The three lowest [3,1]S° levels of four electrons on a many-valley donor of charge 10, by Lehmann's method

In an isotropic effective-mass model, four electrons with spin and valley labels are bound to a fixed charge Z = 10. In the continuum and in effective hartree, H = Σᵢ(pᵢ²/2 − 10/rᵢ) + Σᵢ<ⱼ 1/rᵢⱼ. The sector [3,1]S° has an orbital function of Young symmetry [3,1] (three electrons can share an orbital, but not four), L = 0 and odd parity, with multiplets at E₁ ≤ E₂ ≤ …. Enclose E₁, E₂ and E₃.

Bounds and ranges are rounded outwards (lower ends down, upper ends up), with c and η rounded up. Gaps and the last table's ranges come from the printed numbers.

For a large nuclear charge Z, first-order perturbation theory gives:
order as Z → ∞ | configuration | energy | at Z = 10
1 | 1s2p²3p | −(29/36)Z² + 0.9500Z | −71.06
2 | 1s2p²4p | −(25/32)Z² + 0.8348Z | −69.78
3 | 1s2p²5p | −(77/100)Z² + 0.7771Z | −69.23
4 | 1s2p²6p | −(55/72)Z² + 0.7446Z | −68.94

Lehmann's method needs a proved count of the [3,1]S° levels below some ρ. Bazley's inequality 1/r₁₂ ≥ P(P r₁₂ P)⁻¹P gives solvable Hamiltonians below H, where P projects on pairs from a set of hydrogenic and compact Slater-type orbitals. All omitted orbitals of each l are lowered to the first of them (marked ≥) and feel no repulsion, so the lowest state that uses one is infinitely degenerate, and caps every bound.
orbitals | states | cap (core + omitted orbitals) | E₁ ≥ | E₂ ≥ | E₃ ≥ | E₄ ≥
no repulsion | – | – | −80.556 | −78.125 | −77 | −76.389
1s, 2p–6p | 50 | [1,1]P° + ≥3d, ≥3d at −71.656 | −72.684 | −71.656 | −71.656 | −71.656
1s, 2p–8p, 3d + 2 compact | 984 | [2,1]Pᵉ + ≥9p at −69.757 | −72.277 | −70.839 | −70.205 | −69.870
1s, 2p–8p, 3d + 5 compact | 2655 | [2,1]Pᵉ + ≥9p at −69.552 | −72.021 | −70.614 | −69.990 | −69.659
1s, 2p–8p, 3d + 9 compact | 6808 | [2,1]Pᵉ + ≥9p at −69.505 | −71.960 | −70.559 | −69.938 | −69.608
1s, 2p–8p, 3d + 14 compact | 15960 | [2,1]Pᵉ + ≥9p at −69.484 | −71.932 | −70.533 | −69.913 | −69.585
1s, 2p–8p, 3d + 25 compact | 79964 | [2,1]Pᵉ + ≥9p at −69.460 | −71.903 | −70.505 | −69.887 | −69.560

From above, 500 Gaussians exp(−Σ aᵢⱼ rᵢ·rⱼ) times u·(v × w), with u, v and w linear in the rᵢ, projected on [3,1]S°, give E₁ ≤ −71.8592, E₂ ≤ −70.4614 and E₃ ≤ −69.845. E₁ and E₂ are at least 1.3 apart; E₂ and E₃ are at least 0.57 apart; E₃ and E₄ are at least 0.28 apart. So exactly three levels lie below ρ = −69.560.

If (H − x)(H − ρ)/(H + c) is negative on a j-dimensional trial space, with H + c > 0, at least j levels lie between x and ρ. For normalized Ritz vectors ψᵢ with values Uᵢ, the inverse is needed only on Rᵢ = (H − Uᵢ)ψᵢ, and only from above (Goerisch). Split H into kinetic and potential energy, T + V. In this sector H ≥ −71.903, so a dilation gives 0.85T + V ≥ −71.903/0.85. Hence H + c ≥ 0.15(T + 40) for c = 90.6 ≥ 0.15 × 40 + 71.903/0.85. Heat kernels then give a matrix η ≥ ⟨Rᵢ,(T + 40)⁻¹Rⱼ⟩. As (ρ + c)/0.15 ≤ 141, level i loses about 141ηᵢᵢ/(ρ − Uᵢ) while that is well below the spacings. Otherwise a higher vector's loss can drag down the levels beneath it. The proved bounds solve the whole 3×3 problem, in ball arithmetic.
25 Gaussians (5.8 s): U = −71.614, −70.179, −66.851. The last isn't below ρ, so this count gives no lower bound.
70 Gaussians (22 s):
  U₁ = −71.825, ‖R₁‖² = 588, η₁₁ = 0.0275, proved E₁ ≥ −78.94
  U₂ = −70.425, ‖R₂‖² = 597, η₂₂ = 0.0296, proved E₂ ≥ −74.29
  U₃ = −69.810, ‖R₃‖² = 596, η₃₃ = 0.0291, proved E₃ ≥ −73.38
200 Gaussians (140 s):
  U₁ = −71.856, ‖R₁‖² = 191, η₁₁ = 0.00257, proved E₁ ≥ −72.016
  U₂ = −70.458, ‖R₂‖² = 195, η₂₂ = 0.00258, proved E₂ ≥ −71.108
  U₃ = −69.842, ‖R₃‖² = 192, η₃₃ = 0.00259, proved E₃ ≥ −70.791
500 Gaussians (950 s):
  U₁ = −71.8592, ‖R₁‖² = 70.2, loss ≈ 141 × 2.80×10⁻⁴/2.30 = 0.017, proved E₁ ≥ −71.8763
  U₂ = −70.4614, ‖R₂‖² = 71.0, loss ≈ 141 × 3.15×10⁻⁴/0.901 = 0.049, proved E₂ ≥ −70.5110
  U₃ = −69.845, ‖R₃‖² = 70.6, loss ≈ 141 × 3.44×10⁻⁴/0.285 = 0.17, proved E₃ ≥ −70.013

Lower bounds with 500 Gaussians, and gaps relative to binding energies of about 3.05, 1.66 and 1.04:
method | E₁ | E₂ | E₃
comparison Hamiltonian | −71.903 (1.4%) | −70.505 (2.6%) | −69.887 (4.0%)
Lehmann without the weight 1/(H + c) | −317 (8000%) | −149.2 (4700%) | −102.4 (3100%)
one vector, ρ = the next comparison level | −71.8869 (0.91%) | −70.5370 (4.6%) | −70.013 (16%)
one vector, ρ = the bound just proved for the level above | −71.8879 (0.94%) | −70.5575 (5.8%) | −70.013 (16%)
all three vectors together | −71.8763 (0.56%) | −70.5110 (3.0%) | −70.013 (16%)
For E₁, moving ρ from −70.505 to −69.560 by including the higher vectors narrows the gap by a factor of 1.6.

Only a core of unnatural parity couples with a free electron to S°. The [3,1]S° continuum starts at the lowest [2,1]Pᵉ level of three electrons, which a separate calculation puts in [−68.805, −68.804]. The best enclosures follow, with each binding energy also written as 24.5/ν². The last two columns are the trial states', and uncertified.
i | Eᵢ | Eᵢ − E₁ | binding | ν | ⟨Σrᵢ⟩ | repulsion
1 | [−71.8763, −71.8592] | 0 | [3.054, 3.073] | [2.8235, 2.8324] | 2.92 | 7.894
2 | [−70.505, −70.4614] | [1.354, 1.415] | [1.656, 1.701] | [3.795, 3.847] | 4.36 | 6.981
3 | [−69.887, −69.845] | [1.972, 2.032] | [1.040, 1.083] | [4.756, 4.854] | 6.22 | 6.539